Barta's bound for the XXZ model on a pair of butterflies linked at the wing tips

For 8 spins 1/2, H = Σ (−SᵢˣSⱼˣ − SᵢʸSⱼʸ − 0.5 SᵢᶻSⱼᶻ) over 12 bonds: 1–2, 1–3, 1–4, 2–3, 2–4, 3–7, 4–8, 5–6, 5–7, 5–8, 6–7, 6–8. Bound the lowest energy E with total Sᶻ = 0, and the step from E to the lowest energy with Sᶻ = 1.

Bounds are rounded outwards (lower ones down, upper ones up) unless marked “about”. Errors and the step's range come from the printed bounds.

Every exchange element is −1/2, though the graph has odd loops, so E ≥ min Hψ/ψ for any ψ > 0 on the 70 configurations with 4 spins down. If a counts antiparallel bonds, ψ = 1 has Hψ/ψ = −1.5 − 0.25a. As a is at most 10 and averages 12×2×4×4/(8×7) = 48/7, −4 ≤ E ≤ −3.214.

Take ψ = tᵃ with t = 1.05. Exchanging an antiparallel bond's spins adds −½t^(the change in a) to the diagonal energy. The worst configuration at each a:
a | configurations | down spins of the worst | Hψ/ψ
10 | 2 | {3,4,5,6} | 1 − ½(8t⁻² + 2t⁻⁴) ≥ −3.451
8 | 34 | {1,2,5,6} | 0.5 − ½(8) ≥ −3.500
6 | 28 | {1,3,5,7} | −½(4t² + 2) ≥ −3.205
4 | 4 | {1,2,3,7} | −0.5 − ½(4t²) ≥ −2.705
2 | 2 | {1,2,3,4} | −1 − ½(2t⁴) ≥ −2.216
So E ≥ −3.500.

For comparison, a star of d bonds with Sᶻ = m has its lowest level at −Δ/4 − ½√((d+1)²/4 + (Δ² − 1)m²) if |m| ≤ (d − 1)/2, where Δ = −0.5 is the zz coupling. Its polarized states, at Δd/4, lie higher. H is half the sum of the stars of 3 bonds around every site, with the minima 0.125 − 4/4, so E ≥ ½(−8×0.875) = −3.5.

The eigenvector certifies −3.29593 ≤ E ≤ −3.29592. Barta's and Rayleigh's bounds, each optimized, with parameters counted after symmetry and errors relative to that upper end:
  tᵃ (1 parameter): −3.500 (6.2%) and −3.278 (0.54%)
  a factor per bond (3 parameters): −3.500 (6.2%) and −3.2877 (0.25%)
  + pairs at distance 2 (5 parameters): −3.311 (0.46%) and −3.29570 (0.0067%)
  + all pairs (5 parameters): −3.311 (0.46%) and −3.29570 (0.0067%)
Rayleigh's best t is about 1.118, and at its unrounded value Barta's bound is about −3.501.

With 3 spins down, such functions give [−3.1802, −3.17746]. So by them alone the step lies between −3.1802 + 3.2957 = 0.1155 and −3.17746 + 3.311 = 0.13354. That sector's eigenvector certifies [−3.17748, −3.17747], and the two eigenvectors narrow the difference to [0.11844, 0.11846].